Contact forces on a line: energy bounds for AAAAABB with masses 1 : 2

Particles on a continuous line, at zero total momentum, have H = Σpᵢ²/2mᵢ − Σgᵢⱼ δ(xᵢ − xⱼ), with ħ = 1, masses m_A = 1 and m_B = 2, and couplings g_AA = 0, g_AB = 1 and g_BB = 2. Like particles are bosons. Bound the bottom E of the spectrum of AAAAABB, and test its stability.

Bounds given as decimals are rounded outwards (lower ones down, upper ones up), and decimal values of ε down. Percentages come from the printed numbers.

Pairs. If the kinetic energy is shared out as Σaᵢⱼpᵢⱼ², with pᵢⱼ conjugate to xᵢ − xⱼ, each attractive pair contributes at least −g²/4a. With μ the reduced mass, the naive a = 1/(12μ) drops the pairs' overall motion, and Hall and Post's a = (mᵢ + mⱼ)/(2μΣm) does not. Their optimized version also mixes spectators' momenta into each pᵢⱼ (particles are numbered alphabetically). Percentages are gaps to the best upper bound, relative to its size.
The attractive pairs AB and BB get a = (1/8, 1/12) and E ≥ 10 × (−2) − 12 = −32 (288%), or a = (1/4, 2/9) and E ≥ 10 × (−1) − 9/2 = −29/2 (76%). With p₁₆ = (p₁ − p₆)/2 − (53/158)(p₂ + p₃ + p₄ + p₅) − (107/316)p₇ and p₆₇ = (p₆ − p₇)/2, the shares can be a = (0.35728, 0.40693), rounded down, and E ≥ −9.455 (15%).

Orderings. Cut space into the orderings of the particles, and split each contact's g into shares y and y′ for the two orderings that meet there. In one ordering, give the particles numbers u that step up by y from left to right. Completing the squares |∂ᵢΨ + 2mᵢuᵢΨ|², with Σmu shifted to 0, absorbs those shares and leaves the energy ε = −2[Σmu² − (Σmu)²/Σm], so E ≥ min ε. One choice is y = g/2. Another is Barta's, 2mᵢuᵢ = −∂ᵢ ln ψ for ψ = exp(−Σκᵢⱼ|xᵢ − xⱼ|) with κ = μg, and then ε is ψ's local energy. Mirror images are counted together.
Here κ = 0 (AA), 2/3 (AB) and 2 (BB).
ordering | ε for y = g/2 | 2mu from ψ | its ε
AAAAABB | −58/9 | −4/3, −4/3, −4/3, −4/3, −4/3, 4/3, 16/3 | −12
AAAABAB | −58/9 | −4/3, −4/3, −4/3, −4/3, 0, 0, 16/3 | −32/3
AAAABBA | −10 | −4/3, −4/3, −4/3, −4/3, 0, 4, 4/3 | −76/9
AAABAAB | −6 | −4/3, −4/3, −4/3, −4/3, 0, 0, 16/3 | −92/9
AAABABA | −82/9 | −4/3, −4/3, −4/3, −4/3, 0, 4, 4/3 | −8
AAABBAA | −106/9 | −4/3, −4/3, −4/3, −4/3, 8/3, 4/3, 4/3 | −20/3
AABAAAB | −46/9 | −4/3, −4/3, −8/3, 0, 0, 0, 16/3 | −32/3
AABAABA | −70/9 | −4/3, −4/3, −8/3, 0, 0, 4, 4/3 | −76/9
AABABAA | −10 | −4/3, −4/3, −8/3, 0, 8/3, 4/3, 4/3 | −64/9
ABAAAAB | −34/9 | −4/3, −4, 0, 0, 0, 0, 16/3 | −12
ABAAABA | −6 | −4/3, −4, 0, 0, 0, 4, 4/3 | −88/9
BAAAAAB | −2 | −16/3, 0, 0, 0, 0, 0, 16/3 | −128/9
Halving is limited by AAABBAA, where u = (0, 0, 0, 1/2, 3/2, 2, 2) and E ≥ −2[13 − 8²/9] = −106/9 (43%). Barta's choice is limited by BAAAAAB, and gives E ≥ −128/9 (73%).

Best shares. Maximizing min ε, with y + y′ ≥ g at each contact, is a convex problem, whose solution is rounded here. The last column compares its multipliers with the orderings' probabilities in the best one-term trial state, each rounded so that they add up to 1.
ordering | y | ε | probability
AAAAABB | 0, 0, 0, 0, 0.694, 1 | −8.337 | 0.060 / 0.041
AAAABAB | 0, 0, 0, 0.494, 0.306, 0.954 | −8.330 | 0.063 / 0.047
AAAABBA | 0, 0, 0, 0.539, 1, 0.046 | −8.337 | 0.155 / 0.154
AAABAAB | 0, 0, 0.312, 0.506, 0, 0.976 | −8.340 | 0.056 / 0.045
AAABABA | 0, 0, 0.345, 0.461, 0.787, 0.024 | −8.339 | 0.140 / 0.148
AAABBAA | 0, 0, 0.378, 1, 0.213, 0 | −8.335 | 0.224 / 0.262
AABAAAB | 0, 0.142, 0.688, 0, 0, 0.992 | −8.340 | 0.043 / 0.035
AABAABA | 0, 0.164, 0.655, 0, 0.813, 0.008 | −8.336 | 0.108 / 0.113
AABABAA | 0, 0.187, 0.622, 0.622, 0.187, 0 | −8.331 | 0.087 / 0.100
ABAAAAB | −0.021, 0.858, 0, 0, 0, 1.007 | −8.338 | 0.026 / 0.020
ABAAABA | −0.007, 0.836, 0, 0, 0.836, −0.007 | −8.341 | 0.033 / 0.032
BAAAAAB | 1.021, 0, 0, 0, 0, 1.021 | −8.340 | 0.005 / 0.003
So E ≥ −8.341, and with six decimals in y, E ≥ −8.336 (1.1%, 0.1 s).

Upper bounds. The state exp(−Σ c × gap between neighbours) is continuous if each rate c depends only on the two groups that the gap separates, and an ordering then has weight Π1/c, as does its mirror image.
Barta's ψ has c = 4/3 (A|AAAABB), 16/3 (B|AAAAAB), 8/3 (AA|AAABB), 16/3 (AB|AAAAB), 20/3 (BB|AAAAA), 4 (AAA|AABB), 16/3 (AAB|AAAB) and 16/3 (ABB|AAAA), and the weighted mean of its ε gives E ≤ −8.111. Rates (1.5, 4.9, 3, 5.3, 6.1, 4.2, 5.5, 5.3) give −8.215, and a sum of six such terms gives −8.242 (10 s).

Result. The same method bounds the fragments, whose energies are the break-up thresholds. For the whole cluster, −8.336 ≤ E ≤ −8.242. The thresholds obey E(AAAABB) ≥ −7.016, E(AAABB) + E(AA) ≥ −5.718, E(AABB) + E(AAA) ≥ −4.445 and E(AAAA) + E(ABB) ≥ −3.204, and the rest are no lower than the last, so AAAAABB is stable by at least 1.2.